Bottom of the lowest band, from local energies, in an oblique lattice with plane group p1

A particle in the infinite continuum has H = −∇² + V, where

V = −0.4 C₁ + 0.6 C₂ − 0.6 C₃
C₁ = sin x
C₂ = cos y
C₃ = cos(x − y)

The coordinates are the phases bᵢ·r of the cell's reciprocal basis, so ∇² = ∂x² + 0.5∂x∂y + 1.25∂y², with energies in units of ħ²b₁²/2m. Reciprocal vectors G = (h, j) have integer entries, and |G|² = h² + 0.5hj + 1.25j². Bound the least energy E₀, which is measured from V's mean.

Bounds are rounded outwards (lower ones down, upper ones up). Percentages come from the printed numbers.

Term by term V ≥ −(0.4×1 + 0.6×1 + 0.6×1) = −1.6, and subdividing the cell proves V ≥ v = −1.4. To improve on E₀ ≥ −1.4, write H = (∇ + ∇S)†·(∇ + ∇S) + ε, with S real and periodic. Here ε = V + ∇²S − |∇S|² is the local energy of exp(−S). The first term is nonnegative and annihilates exp(−S), so min ε ≤ E₀ ≤ max ε (Barta).

Build S from C₁, C₂ and C₃. Each symmetrized wave C below has −∇²C = tC, so its coefficient in ∇Cᵢ·∇Cⱼ is that in CᵢCⱼ times (tᵢ + tⱼ − t)/2.

wave | t | size at most
C₁ | 1 | 1
C₂ | 1.25 | 1
C₃ | 1.75 | 1
C₄ = cos x | 1 | 1
C₅ = sin y | 1.25 | 1
C₆ = sin(x − y) | 1.75 | 1
C₇ = sin(x + y) | 2.75 | 1
C₈ = cos 2x | 4 | 1
C₉ = sin(2x − y) | 4.25 | 1
C₁₀ = cos(x − 2y) | 5 | 1
C₁₁ = cos 2y | 5 | 1
C₁₂ = cos(2x − 2y) | 7 | 1

C₁² = 1/2 − (1/2) C₈, so |∇C₁|² = 1/2 + (1/2) C₈
C₁C₂ = (1/2) C₆ + (1/2) C₇, so ∇C₁·∇C₂ = (1/8) C₆ − (1/8) C₇
C₁C₃ = (1/2) C₅ + (1/2) C₉, so ∇C₁·∇C₃ = (3/8) C₅ − (3/8) C₉
C₂² = 1/2 + (1/2) C₁₁, so |∇C₂|² = 5/8 − (5/8) C₁₁
C₂C₃ = (1/2) C₄ + (1/2) C₁₀, so ∇C₂·∇C₃ = (1/2) C₄ − (1/2) C₁₀
C₃² = 1/2 + (1/2) C₁₂, so |∇C₃|² = 7/8 − (7/8) C₁₂

For S = s₁C₁ + s₂C₂ + s₃C₃, ε has mean −0.5 s₁² − 0.625 s₂² − 0.875 s₃², and its terms include C₁ times −0.4 − s₁, C₂ times 0.6 − 1.25 s₂ and C₃ times −0.6 − 1.75 s₃.

The coefficients −0.4, 0.48 and −12/35 would make ∇²S cancel V. Tuned for a term-by-term estimate, S = −0.25 C₁ + 0.25 C₂ − 0.25 C₃ gives
ε = −0.125 − 0.15 C₁ + 0.2875 C₂ − 0.1625 C₃ + 0.0625 C₄ − 0.046875 C₅ + 0.015625 C₆ − 0.015625 C₇ − 0.03125 C₈ + 0.046875 C₉ − 0.0625 C₁₀ + 0.0390625 C₁₁ + 0.0546875 C₁₂.
The waves add up to at most 0.9750 in size, so E₀ ≥ −1.100.

Tuned for the true minimum, S = −0.22 C₁ + 0.27 C₂ − 0.26 C₃ gives
ε = −0.1289125 − 0.18 C₁ + 0.2625 C₂ − 0.145 C₃ + 0.0702 C₄ − 0.0429 C₅ + 0.01485 C₆ − 0.01485 C₇ − 0.0242 C₈ + 0.0429 C₉ − 0.0702 C₁₀ + 0.0455625 C₁₁ + 0.05915 C₁₂.
At (π/2, π), ε ≈ −0.561, and subdivision proves −0.576 ≤ ε ≤ 0.52 everywhere.

Since min ε is concave in S, it can be maximized numerically, and then proved by subdivision. The listed waves join S in order of their terms' sizes in the last ε above. The shortfall is measured from the upper end of −0.3156 ≤ E₀ ≤ −0.3155, which Ritz's method and a Schur complement give in 445 fully symmetric functions (the ground state is positive, so it has that symmetry).

waves in S | rounded coefficients of C₁, C₂, C₃ | E₀ ≥ | relative shortfall | time
C₁, C₂ and C₃ | −0.22, 0.27, −0.25 | −0.576 | 83% | 44 ms
+ C₄, C₁₀ | −0.26, 0.33, −0.28 | −0.525 | 66% | 31 ms
+ C₅, C₁₁, C₁₂ | −0.27, 0.39, −0.28 | −0.422 | 34% | 62 ms
+ C₆, C₇, C₈, C₉ | −0.31, 0.38, −0.29 | −0.377 | 19% | 75 ms
+ 12 more from the previous row's ε | −0.34, 0.41, −0.30 | −0.355 | 13% | 0.1 s
+ 24 more from the previous row's ε | −0.34, 0.42, −0.33 | −0.338 | 7.1% | 0.4 s

Add one wave to C₁, C₂ and C₃ and optimize again, for six of the nine others. C₄ with a rounded coefficient of 0.065 gives E₀ ≥ −0.528 (removing 18% of the shortfall), C₅ with −0.022 gives −0.561 (5.8%), C₉ with 0.0084 gives −0.562 (5.4%), C₁₀ with −0.019 gives −0.526 (19%), C₁₁ with 0.023 gives −0.522 (21%) and C₁₂ with 0.020 gives −0.533 (17%).

Second-order perturbation theory gives −0.4²×(1/2)/1 − 0.6²×(1/2)/1.25 − 0.6²×(1/2)/1.75 ≈ −0.3269, which is provably too low, by about 3.6% of |E₀|.